Quantum Max Cut on a graph with 12 vertices and 15 edges

On 12 qubits, hᵢⱼ = (1 − SWAPᵢⱼ)/2 projects on a singlet. Bound the top eigenvalue λ of Σ hᵢⱼ over the 15 edges 1–2, 1–11, 2–3, 3–4, 3–7, 4–5, 4–6, 5–6, 6–7, 6–12, 7–8, 8–9, 9–10, 10–11, 11–12.

Bounds are rounded outwards (lower ones down, upper ones up). Percentages come from the printed bounds, and the share of λ that the matching achieves is rounded down.

Any state's score bounds λ from below. A maximum cut, {1,3,5,6,8,10,12} | {2,4,7,9,11}, misses 5–6, 6–12, and scores 13/2 as a product state. Singlets on the matching 1–11, 2–3, 4–5, 6–12, 7–8, 9–10 leave 1/4 on the other edges, and score 6 + 9/4 = 8.25.

From above, a star of d edges has Σh ≤ (d+1)/2, so the positive parts of 2⟨h⟩ − 1 form a fractional matching. Its dual, yᵢ + yⱼ ≥ 1 with y = 1 on {2,4,6,7,9,11} (0 elsewhere), gives λ ≤ (15 + 6)/2 = 10.5.

Squares of Hermitian operators are nonnegative, and expand by h² = h and {hᵢⱼ, hᵢₖ} = (hᵢⱼ + hᵢₖ − hⱼₖ)/2.
  (3 − 2(h₁,₂ + h₁,₁₁))² = 9 − 6(h₁,₂ + h₁,₁₁) − 2h₂,₁₁, weight 16
  (4 − 3h₁,₂ − 2h₂,₃)² = 16 − 12h₁,₂ − 9h₂,₃ − 3h₁,₃, weight 17
  (5 − 2(h₂,₃ + h₃,₇) − 3h₃,₄)² = 25 − 11(h₂,₃ + h₃,₇) − 15h₃,₄ − 3(h₂,₄ + h₄,₇) − 2h₂,₇, weight 14
  (8 − 5(h₃,₄ + h₄,₅) − 2h₄,₆)² = 64 − 37.5(h₃,₄ + h₄,₅) − 18h₄,₆ − 12.5h₃,₅ − 5(h₃,₆ + h₅,₆), weight 2
  (9 − h₄,₆ − 2h₅,₆ − 4h₆,₇ − 6h₆,₁₂)² = 81 − 11h₄,₆ − 21h₅,₆ − 38h₆,₇ − 51h₆,₁₂ − h₄,₅ − 2h₄,₇ − 3h₄,₁₂ − 4h₅,₇ − 6h₅,₁₂ − 12h₇,₁₂, weight 4
  (5 − 2(h₃,₇ + h₆,₇) − 3h₇,₈)² = 25 − 11(h₃,₇ + h₆,₇) − 15h₇,₈ − 2h₃,₆ − 3(h₃,₈ + h₆,₈), weight 14
  (3 − 2(h₇,₈ + h₈,₉))² = 9 − 6(h₇,₈ + h₈,₉) − 2h₇,₉, weight 16
  (3 − 2(h₈,₉ + h₉,₁₀))² = 9 − 6(h₈,₉ + h₉,₁₀) − 2h₈,₁₀, weight 35
  (3 − 2(h₉,₁₀ + h₁₀,₁₁))² = 9 − 6(h₉,₁₀ + h₁₀,₁₁) − 2h₉,₁₁, weight 16
  (2 − (h₁,₁₁ + h₁₀,₁₁ + h₁₁,₁₂))² = 4 − 2(h₁,₁₁ + h₁₀,₁₁ + h₁₁,₁₂) − 0.5(h₁,₁₀ + h₁,₁₂ + h₁₀,₁₂), weight 106
  (3 − 2(h₆,₁₂ + h₁₁,₁₂))² = 9 − 6(h₆,₁₂ + h₁₁,₁₂) − 2h₆,₁₁, weight 16
  (3 − 2(h₄,₅ + h₄,₆ + h₅,₆))² = 9 − 6(h₄,₅ + h₄,₆ + h₅,₆), weight 38
The weighted sum is ≥ 0, with constant 16×9 + 17×16 + 14×25 + 2×64 + 4×81 + 14×25 + 16×9 + 35×9 + 16×9 + 106×4 + 16×9 + 38×9 = 3081. Dropping non-edges, each coefficient of −h should reach 308:
  1–2: 16×6 + 17×12 = 300, short by 8
  1–11: 16×6 + 106×2 = 308
  2–3: 17×9 + 14×11 = 307, short by 1
  3–4: 14×15 + 2×37.5 = 285, short by 23
  3–7: 2×14×11 = 308
  4–5: 2×37.5 + 4×1 + 38×6 = 307, short by 1
  4–6: 2×18 + 4×11 + 38×6 = 308
  5–6: 2×5 + 4×21 + 38×6 = 322
  6–7: 4×38 + 14×11 = 306, short by 2
  6–12: 4×51 + 16×6 = 300, short by 8
  7–8: 14×15 + 16×6 = 306, short by 2
  8–9: 16×6 + 35×6 = 306, short by 2
  9–10: 35×6 + 16×6 = 306, short by 2
  10–11: 16×6 + 106×2 = 308
  11–12: 106×2 + 16×6 = 308
Since h ≤ 1, λ ≤ (3081 + 49)/308 < 10.1624.

Diagonalization certifies 9.1874 ≤ λ ≤ 9.1875. Measured from the lower end, the stars are 14% off and these squares 11%. At level k of a hierarchy, a semidefinite program finds the best sum of squares of degree-k polynomials in Paulis or swaps:
  Pauli level 1 (66 moments): λ ≤ 13.1512, 43% off
  swap level 1 (1551 moments, 1 s): λ ≤ 9.4982, 3.4% off
  Pauli level 2 (1551 moments, 2 s): λ ≤ 9.2866, 1.1% off

Uncertified ⟨h⟩ at swap level 1 (in brackets, the top eigenstate): 0.79 (0.73) on 1–2, 0.62 (0.67) on 1–11, 0.61 (0.64) on 2–3, 0.69 (0.62) on 3–4, 0.59 (0.58) on 3–7, 0.66 (0.77) on 4–5, 0.36 (0.20) on 4–6, 0.45 (0.48) on 5–6, 0.55 (0.36) on 6–7, 0.75 (0.86) on 6–12, 0.73 (0.79) on 7–8, 0.67 (0.60) on 8–9, 0.75 (0.77) on 9–10, 0.65 (0.61) on 10–11, 0.63 (0.49) on 11–12. The relaxation puts 17.576 on the 55 pairs within {1,2,3,4,6…12}, where a total spin ≥ 1/2 allows (11 − 1)(11 + 3)/8 = 17.5. That constraint alone gives 9.4964, closing 1% of the gap.

By the printed squares alone, the matching achieves 8.25/10.1624 ≥ 81.1% of λ.